Pairing of 8 active electrons in shells of a circular disc: quasi-spin bounds

Above eight frozen levels, the model keeps six levels at ε = 0, 0.2, 2, 2.4, 2.8, 4.7 (in model units), with room for 1, 2, 2, 2, 2, 2 time-reversed pairs. Of the 8 electrons, one in level 3 and one in level 6 stay unpaired (seniority 2), and their fixed energy 6.7 is left out. With p_j pairs in level j, and S₊ = Σ S_j₊ creating a pair in any state,
H = 0.4 p₂ + 4 p₃ + 4.8 p₄ + 5.6 p₅ + 9.4 p₆ − G S₊S₋, G = 0.5.
Bound the lowest energy E in this sector.

Bounds are rounded outwards (lower ones down, upper ones up), and the terms that go into them to the safe side. Gaps come from the printed numbers, unless stated otherwise.

Blocking leaves Ω = 1, 2, 1, 2, 2, 1 places for 3 pairs. The levels are quasi-spins 1/2, 1, 1/2, 1, 1, 1/2, with S_j₊S_j₋ = p_j(Ω_j − p_j + 1). The Fermi sea p = (1, 2, 0, 0, 0, 0) gives E ≤ 0.8 − 0.5·(1·1 + 2·1) = −0.7. The total quasi-spin is ≤ 9/2, so its Casimir gives S₊S₋ ≤ 3·7 = 21 and E ≥ 0.8 − 0.5·21 = −9.7. The state φ that attains 21 fills each level to 1/3, and has energy (1/3)·35 − 10.5 ≤ 1.167.

Schur complement. The state φ draws 3 of 9 places without replacement, so its energy variance is (3·6/8)·[213.48/9 − (35/9)²] ≤ 19.3423. Orthogonal to φ the quasi-spin is ≤ 7/2, so S₊S₋ ≤ 2·6 and H ≥ 0.8 − 0.5·12 = −5.2. With φ's energy rounded down, the lower root of (1.1666 − E)(−5.2 − E) = 19.3423 gives E ≥ −7.446.

Pair vibrations (RPA). Close the lowest two levels, with three pairs and energy 0.8. Let b = S_j₋/√Ω_j above and S_j₊/√Ω_j below. Then b†b is at most the number of excitations and [b, b†] ≤ 1, so Bogoliubov's sum of squares for true bosons, if stable, still bounds H from below. Give the bosons the coupling 0.27, and bound the other 0.23 of G by the Casimir. The modes solve
1/z + 2/(z − 0.4) + 1/(4 − z) + 2/(4.8 − z) + 2/(5.6 − z) + 1/(9.4 − z) = 1/0.27.
At z = 1.8921 the left side is at most 0.528514 + 1.340393 + 0.474406 + 0.687782 + 0.539389 + 0.133194 < 1/0.27, so this chemical potential is stable, and the roots below that are ≤ 0.1068 and 1.8921. Their shifts from the closed levels give the zero-point energy, so E ≥ 0.8 − (0.1068 − 0) − (1.8921 − 0.4) − 0.23·21 ≥ −5.629.

Barta. No off-diagonal element of H is positive, so E is at least the least local energy Hψ/ψ of any ψ > 0. With the amplitude Π x_j^p_j on each placement of the 3 pairs, Hψ/ψ = Σ 2ε_j p_j − G[3 + (Σ p_j/x_j)(Σ (Ω_j − p_j) x_j)]. For x = 1, 1, 0.397, 0.353, 0.316, 0.21, the five lowest of the 35 fillings p and the highest are
(0, 0, 0, 0, 2, 1): 20.6 − 0.5·(3 + 11.0911·4.103) ≥ −3.654
(0, 0, 0, 1, 2, 0): 16 − 0.5·(3 + 9.162·3.96) ≥ −3.641
(0, 0, 1, 0, 2, 0): 15.2 − 0.5·(3 + 8.8481·3.916) ≥ −3.625
(0, 0, 1, 2, 0, 0): 13.6 − 0.5·(3 + 8.1847·3.842) ≥ −3.623
(0, 0, 0, 2, 1, 0): 15.2 − 0.5·(3 + 8.8303·3.923) ≥ −3.621
(0, 2, 0, 0, 0, 1): 10.2 − 0.5·(3 + 6.76191·2.735) ≥ −0.547
So E ≥ −3.654.

Two-level pieces. Write H as a sum of five pieces, each with one step of the spectrum and a share of G, so that E is at least the sum of their minima. With q pairs above level k, a piece is tridiagonal in q, for two quasi-spins that Perron–Frobenius makes maximal.
k | piece | quasi-spins | q | lowest ≥
1 | 0.4 q − 0.005 S₊S₋ | 1/2, 4 | 2 to 3 | 0.7238
2 | 3.6 q − 0.38 S₊S₋ | 3/2, 3 | 0 to 3 | −2.9165
3 | 0.8 q − 0.075 S₊S₋ | 2, 5/2 | 0 to 3 | −0.7619
4 | 0.8 q − 0.035 S₊S₋ | 3, 3/2 | 0 to 3 | −0.4757
5 | 3.8 q − 0.005 S₊S₋ | 4, 1/2 | 0 to 1 | −0.0902
Piece 1 has diagonal (0.725, 1.11) and off-diagonal −0.005·(√18). Shifted by −0.7238, its pivots are 0.00120, 0.011 > 0.
Piece 2 has diagonal (−1.14, −0.2, 2.26, 6.24) and off-diagonal −0.38·(√18, √40, 6). Shifted by 2.9165, its pivots are 1.78, 1.25, 0.568, 0.0081 > 0.
Piece 5 has diagonal (−0.09, 3.725) and off-diagonal −0.005·(√18). Shifted by 0.0902, its pivots are 0.000200, 1.6 > 0.
Summing all five, E ≥ −3.521.

The projected BCS state (S₁₊ + 0.92 S₂₊ + 0.32 S₃₊ + 0.27 S₄₊ + 0.23 S₅₊ + 0.14 S₆₊)³|blocked⟩/3! has a squared norm of about 1.77, the t³ coefficient of (1 + t) (1 + 0.8464 t)² (1 + 0.1024 t) (1 + 0.0729 t)² (1 + 0.0529 t)² (1 + 0.0196 t). It has ⟨p⟩ ≈ 0.793, 1.52, 0.183, 0.268, 0.198, 0.0377 and, from unrounded values, Σ 2ε_j⟨p_j⟩ ≤ 4.08717 and ⟨S₊S₋⟩ ≥ 13.71264, so E ≤ 4.08717 − 0.5·13.71264 ≤ −2.7691. Barta's least and greatest local energies Hψ/ψ for a converged ψ > 0 (35 components, 20 ms) give −2.7993 ≤ E ≤ −2.7992, with ⟨p⟩ ≈ 0.796, 1.53, 0.176, 0.262, 0.201, 0.0385. That upper bound is a gain of 2.0992 on the sea, of which this projected state misses 1.4%.

The column G = 0.5 gives the gap from each lower bound above to −2.7992, as a share of that gain. The other two use their own gains, and retuned, unrounded bounds.
method | G = 0.125 | G = 0.5 | G = 2 | time
Casimir | 3208% | 329% | 37% | <1 ms
Schur | 4041% | 221% | 4.0% | <1 ms
bosons | 9.1% | 135% | 22% | 0.2 s
Barta | 162% | 41% | 1.2% | 30 ms
two-level pieces | 52% | 34% | 2.3% | 0.2 s